Lehmann's bounds on four ³Σ⁺ levels of He₅H⁹⁺ (line, R = 1.25 bohr)

Two electrons move in the continuum around fixed nuclei: He(1), He(2), He(3), He(4), H and He(5) lie on a line in that order, with spacing R, where R = 1.25. In atomic units Ĥ = h₁ + h₂ + 1/r₁₂, with h = −∇²/2 − 2/r_He(1) − 2/r_He(2) − 2/r_He(3) − 2/r_He(4) − 1/r_H − 2/r_He(5). Energies omit the nuclear repulsion, 2·2/1.25 + 3·4/1.25 + 2/2.5 + 3·4/2.5 + 2/3.75 + 2·4/3.75 + 2/5 + 4/5 + 4/6.25 ≈ 22.907. The point group is C∞v, of whose rotations about the z axis only multiples of 45° are used to sort the states. In the sector ³Σ⁺ (totally symmetric), the levels are E₀ ≤ E₁ ≤ …, with each multiplet counted once. Enclose the lowest few together.

Energy bounds are rounded outwards (lower ones and ρ down, upper ones up), and certified gaps are rounded up. Heights above E₀ and their percentages come from the printed bounds.

The states of h below −3 are counted by the eigenvalues above 1 of its Birman–Schwinger kernel. Expanding that in 2310 Sturmians, with a bound on the rest, shows that eigenvalue number 17 is at most 0.991, so there are only 16: 8×σ + 3×π + δ. Gaussian orbitals |i⟩ approximate those, and 3×σ + 2×π more allow for correlation. Bounds on their residuals prove h ≥ Σ eᵢ|i⟩⟨i| − 3(1 − P), where P projects on all 23. These are the main ones used below, with their radius about the centre of charge, their mean inverse distance from each kind of centre (which shows where they sit) and their e:

orbital | √⟨r²⟩ | ⟨1/r_He(1)⟩ | ⟨1/r_He(2)⟩ | ⟨1/r_He(3)⟩ | ⟨1/r_He(4)⟩ | ⟨1/r_H⟩ | ⟨1/r_He(5)⟩ | e
1σ | 1.17 | 0.48 | 1.08 | 1.67 | 0.94 | 0.42 | 0.27 | −7.189
2σ | 1.67 | 0.68 | 1.31 | 0.79 | 1.19 | 0.50 | 0.29 | −6.521
3σ | 1.83 | 0.77 | 0.80 | 1.13 | 1.08 | 0.62 | 0.34 | −5.811
4σ | 2.88 | 0.50 | 0.38 | 0.39 | 0.54 | 0.97 | 1.35 | −5.102
5σ | 2.7 | 1.33 | 0.98 | 0.70 | 0.51 | 0.40 | 0.54 | −4.835

Without repulsion a configuration has its bare energy, the sum of its e. A state with an electron outside P is only known to lie above −7.189 − 3 = −10.189, a ceiling on every bound from these orbitals. Bazley's projection restores part of the repulsion: by Cauchy–Schwarz, 1/r₁₂ is at least the operator that is (Q r₁₂ Q)⁻¹ on a set Q of configurations and 0 elsewhere, so that replacement lowers every level.

Alone in Q, a configuration is lifted by 1/⟨r₁₂⟩, which is less than its true ⟨1/r₁₂⟩, while the others stay at their bare energies. The lowest few are:

sector | configuration | bare | ⟨r₁₂⟩ | bare + 1/⟨r₁₂⟩ | ⟨1/r₁₂⟩
³Σ⁺ | 1σ 2σ | −7.189 − 6.521 = −13.710 | 2.062 | −13.23 | 0.564
³Σ⁺ | 1σ 3σ | −7.189 − 5.811 = −13.000 | 1.914 | −12.48 | 0.611
³Σ⁺ | 2σ 3σ | −6.521 − 5.811 = −12.332 | 2.600 | −11.95 | 0.502
³Σ⁺ | 1σ 4σ | −7.189 − 5.102 = −12.291 | 3.209 | −11.98 | 0.371
³Σ⁺ | 1σ 5σ | −7.189 − 4.835 = −12.024 | 2.438 | −11.61 | 0.527
³Σ⁺ | 2σ 4σ | −6.521 − 5.102 = −11.623 | 3.358 | −11.33 | 0.383
³Σ⁺ | 2σ 5σ | −6.521 − 4.835 = −11.356 | 2.585 | −10.97 | 0.516

That projection supplies a ρ ≤ Eₙ. Take the lowest n Ritz functions ψ of K correlated Gaussians, with upper bounds λ and residuals r = (Ĥ − λ)ψ. If their matrix of (Ĥ − x)(Ĥ − ρ) has k negative eigenvalues, then at least k levels lie between x and ρ, so Eₙ₋ₖ > x. That is Lehmann's bound. Even with half its kinetic energy, h is certified to stay above −11.7. So with T the electrons' kinetic energy and any s > 0, Ĥ + c ≥ (T + s)/2 for c = 23.4 + s/2. Dividing the product by Ĥ + c gives a weighted bound, in which (ρ + c)μ takes the place of ‖r‖² when x is near λ, for a certified μ ≥ 2⟨r|(T + s)⁻¹|r⟩. For comparison, "one by one" estimates the gap from applying that to single functions from the top down, each taking as its ρ the better of the result for the level above and Bazley's bound on it.

³Σ⁺ has 11·10/2 (σ⊗σ) + 5·4/2 (π⊗π) = 65 configurations. With Q made from the lowest orbitals:

orbitals | size of Q | E₀ ≥ | E₁ ≥ | E₂ ≥ | E₃ ≥ | E₄ ≥
2 | 1 | −13.226 | −13.000 | −12.332 | −12.291 | −12.024
3 | 3 | −13.200 | −12.478 | −12.291 | −12.024 | −11.906
4 | 6 | −13.196 | −12.471 | −12.024 | −11.971 | −11.886
7 | 10 | −13.190 | −12.454 | −11.963 | −11.872 | −11.554
11 | 22 | −13.186 | −12.446 | −11.952 | −11.865 | −11.545
16 | 31 | −13.186 | −12.445 | −11.952 | −11.863 | −11.544
19 | 42 | −13.182 | −12.438 | −11.950 | −11.854 | −11.528
23 | 65 | −13.181 | −12.437 | −11.949 | −11.853 | −11.526

Take n = 4, ρ = −11.526, s = 5 and c = 25.9. In brackets is each Ritz value's gap to its weighted lower bound, with both rounded outwards:

K | λ₀ | λ₁ | λ₂ | λ₃ | seconds
8 | −12.775 (no bound) | −11.905 (no bound) | −11.296 (no bound) | −11.208 (no bound) | 0.2
16 | −13.030 (11.162) | −12.213 (9.956) | −11.647 (4.754) | −11.570 (3.301) | 0.5
32 | −13.109 (4.865) | −12.345 (5.222) | −11.801 (2.314) | −11.738 (2.243) | 1.1
64 | −13.152 (0.748) | −12.394 (1.325) | −11.898 (1.490) | −11.804 (1.175) | 2.8
128 | −13.163 (0.049) | −12.410 (0.118) | −11.922 (0.448) | −11.824 (0.476) | 11
256 | −13.1656 (0.0071) | −12.413 (0.021) | −11.927 (0.071) | −11.828 (0.080) | 39

At K = 256, the certified gaps compare with the estimates from the matrix's diagonal alone:

level | ‖r‖²/(ρ − λ) | unweighted gap | μ(ρ + c)/(ρ − λ) | weighted gap | one by one
E₀ | 1.12/1.6396 ≈ 0.68 | 3.2 | 0.000797·14.374/1.6396 ≈ 0.0070 | 0.0071 | 0.015
E₁ | 1.29/0.887 ≈ 1.5 | 3.2 | 0.00126·14.374/0.887 ≈ 0.020 | 0.021 | 0.038
E₂ | 1.47/0.401 ≈ 3.7 | 2.0 | 0.00197·14.374/0.401 ≈ 0.071 | 0.071 | 0.37
E₃ | 1.36/0.302 ≈ 4.5 | 2.1 | 0.00167·14.374/0.302 ≈ 0.079 | 0.080 | 0.079

Unweighted, λ − ‖r‖²/(ρ − λ) is lower for the top function (about −16.33) than for the first (−13.85), and counting down from ρ gives the lowest bound to E₀.

level | leading configurations (uncertified) | best enclosure | height above E₀
E₀ | 1σ 2σ 98% | [−13.1727, −13.1656] | —
E₁ | 1σ 3σ 96% | [−12.434, −12.413] | [0.7316, 0.7597] (±1.9%)
E₂ | 1σ 4σ 94% | [−11.949, −11.927] (Bazley's) | [1.2166, 1.2457] (±1.2%)
E₃ | 2σ 3σ 95% | [−11.853, −11.828] (Bazley's) | [1.3126, 1.3447] (±1.2%)